Ground state of 4 logarithmic charges on the interval (−1, 1) beside 3 fixed charges

4 classical unit charges move on the interval (−1, 1), with the pair energy −ln|x − x′|. Each also has the energy U(x) = −(1/2) ln|x + 1| − 2 ln|x| − (3/2) ln|x − 1|, from a charge 1/2 fixed at −1, a charge 2 fixed at 0 and a charge 3/2 fixed at 1. Find the lowest energy E₀, and how many charges lie on each side of 0.

Bounds, including the cost of any other n, are rounded outwards (lower ones down, upper ones up). Gaps come from the printed bounds.

With the order fixed, and the number n of charges left of 0, every term is convex, so the energy lies above its tangent plane and a stationary point is that sector's minimum. Following Stieltjes, let y = Π(x − x_i). The force on x_i from the other mobile charges is y″/(2y′), and must equal U′ = −(1/2)/(x + 1) − 2/x − (3/2)/(x − 1). So (x³ − x)y″ + (8x² + 2x − 4)y′ vanishes at all 4 zeros of y, and is a multiple of y. The leading power fixes the factor as 44x + λ, with λ still free.

Moving 44xy to the left leaves a tridiagonal eigenvalue problem for λ:
1 ↦ −44x
x ↦ −36x² + 2x − 4
x² ↦ −26x³ + 4x² − 10x
x³ ↦ −14x⁴ + 6x³ − 18x²
x⁴ ↦ 8x⁴ − 28x³
The leading minors of λ minus this matrix, by the three-term recursion, are
λ
λ² − 2λ − 176
λ³ − 6λ² − 528λ + 704
λ⁴ − 12λ³ − 960λ² + 4808λ + 78144
λ⁵ − 20λ⁴ − 1256λ³ + 14840λ² + 246656λ − 901120

The last has 5 real roots. Each gives a y with a different n, as isolating its zeros in interval arithmetic shows, so every sector is covered. Σx and E use the unrounded zeros.
λ | Σx | zeros | n | E, at least
−29.229 | −2.659 | −0.963, −0.815, −0.579, −0.302 | 4 | 10.7664
−12.514 | −1.465 | −0.954, −0.765, −0.46, 0.713 | 3 | 7.1072
3.209 | −0.342 | −0.938, −0.677, 0.48, 0.793 | 2 | 6.958564
19.841 | 0.846 | −0.901, 0.312, 0.597, 0.838 | 1 | 10.2662
38.693 | 2.192 | 0.21, 0.439, 0.674, 0.87 | 0 | 17.5266
Each sector attains its E, so 6.958564 ≤ E₀ ≤ 6.958565, with n = 2. Any other n costs at least 0.14 more. For n = 2, y ≈ x⁴ + 0.3422x³ − 1.040x² − 0.1939x + 0.2417.

Cluster bounds, for comparison. Averaging over all subsets of m charges, E is 12/(m(m − 1)) times the mean energy of a subset in the weaker field tU, with t = (m − 1)/3. The same equation gives a subset's minimum. The last column is the gap per pair, relative to the unit coupling.
m | t | best positions | minimum | factor | lower bound | gap
2 | 1/3 | −0.898, 0.701 | 0.41436 | 6 | 2.486 | 75%
3 | 2/3 | −0.938, −0.588, 0.71 | 2.69683 | 2 | 5.393 | 26%